Casimir bounds for spins 2 on a square orthobicupola

All 16 sites have spin s = 2. H = Σ J Sᵢ·Sⱼ over 32 bonds:
J = 1 on the path 1–2–…–8, 1–8, 1–9, 1–13, 2–9, 2–13, 3–10, 3–14, 4–10, 4–14, 5–11, 5–15, 6–11, 6–15, 7–12, 7–16, 8–12, 8–16, 9–10, 9–12, 10–11, 11–12, 13–14, 13–16, 14–15, 15–16
Bound E₀, the lowest of its 1.5×10¹¹ energies, by splitting H into solvable pieces.

Bounds are rounded outwards (lower ones down, upper ones up). Gaps, the slack and its shares come from the printed numbers.

If H is a sum of pieces, E₀ is at least the sum of their lowest eigenvalues. S(A) sums the spins on the sites A, so S(A)² = Σ s(s+1) + 2Σ Sᵢ·Sⱼ. Two such spins of sizes a and b, coupled to c (written a ⊗ b → c), have S(A)·S(B) = [c(c+1) − a(a+1) − b(b+1)]/2. Images are under the 16 symmetries generated by (1 2)(3 8)(4 7)(5 6)(10 12)(14 16), (9 13)(10 14)(11 15)(12 16) and (1 4)(2 3)(5 8)(6 7)(9 10)(11 12)(13 14)(15 16).

Minimizing each bond, E₀ ≥ −32×2×(2 + 1) = −192. That would need S₁·S(2,8,9,13) = −4×6 = −24, below its minimum −18.

A star is a site with some of its neighbours. A linear program shares the couplings among stars:
  0.5 S₁·S(2,8,9,13) ≥ −0.5×2×(8 + 1) = −9 [8 images]
  0.5 S₉·S(1,2,10,12) ≥ −0.5×2×(8 + 1) = −9 [8 images]
Pairs in several pieces get their full J: 2×0.5 = 1 on 1–2, 1–8, 1–9, 9–10 (and pairs equivalent by symmetry). So E₀ ≥ −8×9 − 8×9 = −144. No weights do better: ⟨Sᵢ·Sⱼ⟩ = −4 on 1–2, 1–9; −6 on 1–8; −5 on 9–10 (and images) obeys all such inequalities at this energy. But it makes S(1,2,9)² = 18 + 2×(−3×4) = −6, below its minimum 0.

Adding triangles:
  0.5 S₉·S(1,2,10,12) ≥ −0.5×2×(8 + 1) = −9 [8 images]
  0.25 S(1,2,9)² ≥ 0 [8 images]
  S₁·S₈ ≥ −2×(2 + 1) = −6; likewise S₂·S₃, S₄·S₅ and S₆·S₇
Pairs in several pieces get their full J: 2×0.5 = 1 on 1–2, 1–9, 9–10 (and pairs equivalent by symmetry). Subtract the squares' s(s+1) terms, 6×6 = 36. So E₀ ≥ −8×9 − 4×6 − 36 = −132. Bicliques such as S(1,2)·S(9,13) gain nothing.

S(A)², S(B)² and S(A)·S(B) commute, so mixed pieces are solvable too, bonded or not:
  −0.02 S(1,2)·S(3,4,10,14) + 0.002 S(1,2)² + 0.021 S(3,4,10,14)² is least at 0 ⊗ 0 → 0: −0.02×0 + 0.002×0 + 0.021×0 = 0 [8 images]
  0.436 S₁·S(2,8,9,13) + 0.076 S(2,8,9,13)² is least at 2 ⊗ 5 → 3: 0.436×(−12) + 0.076×30 = −2.952 [8 images]
  −0.074 S(1,2)·S(9,10,12) + 0.015 S(1,2)² + 0.049 S(9,10,12)² is least at 4 ⊗ 3 → 7: −0.074×12 + 0.015×20 + 0.049×12 = 0 [8 images]
  0.402 S₉·S(1,2,10,12) + 0.05 S(1,2,10,12)² is least at 2 ⊗ 8 → 6: 0.402×(−18) + 0.05×72 = −3.636 [8 images]
  −0.112 S(1,4)·S(2,3) + 0.02 S(1,4)² + 0.084 S(2,3)² is least at 0 ⊗ 0 → 0: −0.112×0 + 0.02×0 + 0.084×0 = 0 [4 images]
  −0.006 S₁·S₁₀ ≥ −0.006×2×2 = −0.024 [16 images]
  −0.158 S₁·S₁₂ ≥ −0.158×2×2 = −0.632 [16 images]
  −0.396 S₉·S₁₁ ≥ −0.396×2×2 = −1.584; likewise S₁₀·S₁₂, S₁₃·S₁₅ and S₁₄·S₁₆
  −0.388 S₉·S₁₃ ≥ −0.388×2×2 = −1.552; likewise S₁₀·S₁₄, S₁₁·S₁₅ and S₁₂·S₁₆
Pairs in several pieces get their full J: 2×0.436 + 2×0.1 + 2×0.042 + 2×0.03 + 2×0.004 − 2×0.112 = 1 on 1–2; 0.152 − 2×0.02 − 0.112 = 0 on 1–3; 0.04 − 2×0.02 = 0 on 1–4; 2×0.436 + 0.168 − 2×0.02 = 1 on 1–8; 0.436 + 0.402 + 0.152 + 2×0.042 − 0.074 = 1 on 1–9; 0.1 − 0.006 − 0.02 − 0.074 = 0 on 1–10; 0.152 + 0.1 − 0.02 − 0.074 − 0.158 = 0 on 1–12; 2×0.402 + 2×0.098 = 1 on 9–10; 2×0.1 + 2×0.098 − 0.396 = 0 on 9–11; 2×0.152 + 2×0.042 − 0.388 = 0 on 9–13 (and pairs equivalent by symmetry). Subtract the squares' s(s+1) terms, 6.984×6 = 41.904. So E₀ ≥ −8×2.952 − 8×3.636 − 16×0.024 − 16×0.632 − 4×1.584 − 4×1.552 − 41.904 = −117.648.

Any state's mean energy bounds E₀ from above. A collinear state with 3, 4, 7, 8, 9, 11, 13, 15 down frustrates 1–2, 3–4, 5–6, 7–8 and gives −28×4 + 4×4 = −96. In a coupled state Sᵢ acts as gᵢS(A) (projection theorem), with g = 1 at first. Joining A to B adds the energy K times the product S(A)·S(B), where K = Σ J gᵢgⱼ over the bonds between them:
  Align S(2,10,14) to 6: g = 1/3.
  Align S(4,11,15) to 6: g = 1/3.
  Align S(6,12,16) to 6: g = 1/3.
  Align S(8,9,13) to 6: g = 1/3.
  S₁ with S(8,9,13), 2 ⊗ 6 → 4: product (20 − 6 − 42)/2 = −14, K = 3×1×(1/3) = 1, energy −14; g scales by (6 − 14)/20 = −2/5 and 7/5.
  S(6,12,16) with S₇, 6 ⊗ 2 → 4: product (20 − 42 − 6)/2 = −14, K = 3×1×(1/3) = 1, energy −14; g scales by (42 − 14)/20 = 7/5 and −2/5.
  S(2,10,14) with S₃, 6 ⊗ 2 → 4: product (20 − 42 − 6)/2 = −14, K = 3×1×(1/3) = 1, energy −14; g scales by (42 − 14)/20 = 7/5 and −2/5.
  S(4,11,15) with S₅, 6 ⊗ 2 → 4: product (20 − 42 − 6)/2 = −14, K = 3×1×(1/3) = 1, energy −14; g scales by (42 − 14)/20 = 7/5 and −2/5.
  S(2,3,10,14) with S(6,7,12,16), 4 ⊗ 4 → 8: product (72 − 20 − 20)/2 = 16, K = 0, energy 0; g scales by 1/2 and 1/2.
  S(1,8,9,13) with S(2,3,6,7,10,12,14,16), 4 ⊗ 8 → 4: product (20 − 20 − 72)/2 = −36, K = 1×(−2/5)×(7/30) + 1×(−1/5)×(7/15) + 8×1×(7/30)×(7/15) = 154/225, energy −24.64; g scales by (20 − 36)/20 = −4/5 and 9/5.
  S(1,2,3,6…10,12,13,14,16) with S(4,5,11,15), 4 ⊗ 4 → 0: product (0 − 20 − 20)/2 = −20, K = 1×(−9/25)×(7/15) + 1×(−2/5)×(21/50) + 8×1×(21/50)×(7/15) = 1.232, energy −24.64.
So E₀ ≤ −4×14 − 2×24.64 = −105.28, with S = 0.

method | certified E₀ | relative gap to −109.40
32 bonds | ≥ −192.00 | 76%
+ 176 stars | ≥ −144.00 | 32%
+ 8 triangles | ≥ −132.00 | 21%
+ 14 bicliques | ≥ −132.00 | 21%
76 pieces as above | ≥ −117.65 | 7.5%
best mixed pieces found on pairs, ≤ 6 connected sites, stars or bicliques (0.2 s) | ≥ −116.93 | 6.9%
SDP, ⟨O†O⟩ ≥ 0 for O linear in the spins (15 moments, <0.1 s) | ≥ −144.01 | 32%
SDP, O quadratic (568 moments, 1 s) | ≥ −110.00 | 0.55%
collinear | ≤ −96.00 | 12%
coupled | ≤ −105.28 | 3.8%
matrix-product state (80 multiplets kept, S = 0, 6 s) | ≤ −109.40 | 0

Uncertified ⟨Sᵢ·Sⱼ⟩, averaged over images, in the matrix-product state (coupled state in brackets): 3.18 (3.36) on 1–2, −4.97 (−4.67) on 1–8, −4.24 (−4.29) on 1–9, −4.29 (−3.92) on 9–10. The last split's slack, −109.4 + 117.648 = 8.248, divides among its pieces by how far their means in that state (from unrounded correlations) exceed their minima:
piece | mean | minimum | share with images
0.436 S₁·S(2,8,9,13) + 0.076 S(2,8,9,13)² | −2.693 | −2.952 | 25%
−0.074 S(1,2)·S(9,10,12) + 0.015 S(1,2)² + 0.049 S(9,10,12)² | 0.256 | 0 | 25%
−0.02 S(1,2)·S(3,4,10,14) + 0.002 S(1,2)² + 0.021 S(3,4,10,14)² | 0.124 | 0 | 12%
−0.112 S(1,4)·S(2,3) + 0.02 S(1,4)² + 0.084 S(2,3)² | 0.23 | 0 | 11%
−0.158 S₁·S₁₂ | −0.582 | −0.632 | 10%
0.402 S₉·S(1,2,10,12) + 0.05 S(1,2,10,12)² | −3.546 | −3.636 | 9%
−0.396 S₉·S₁₁ | −1.48 | −1.584 | 5%
−0.388 S₉·S₁₃ | −1.495 | −1.552 | 3%
−0.006 S₁·S₁₀ | −0.021 | −0.024 | 1%
Rounding makes the shares total 101%.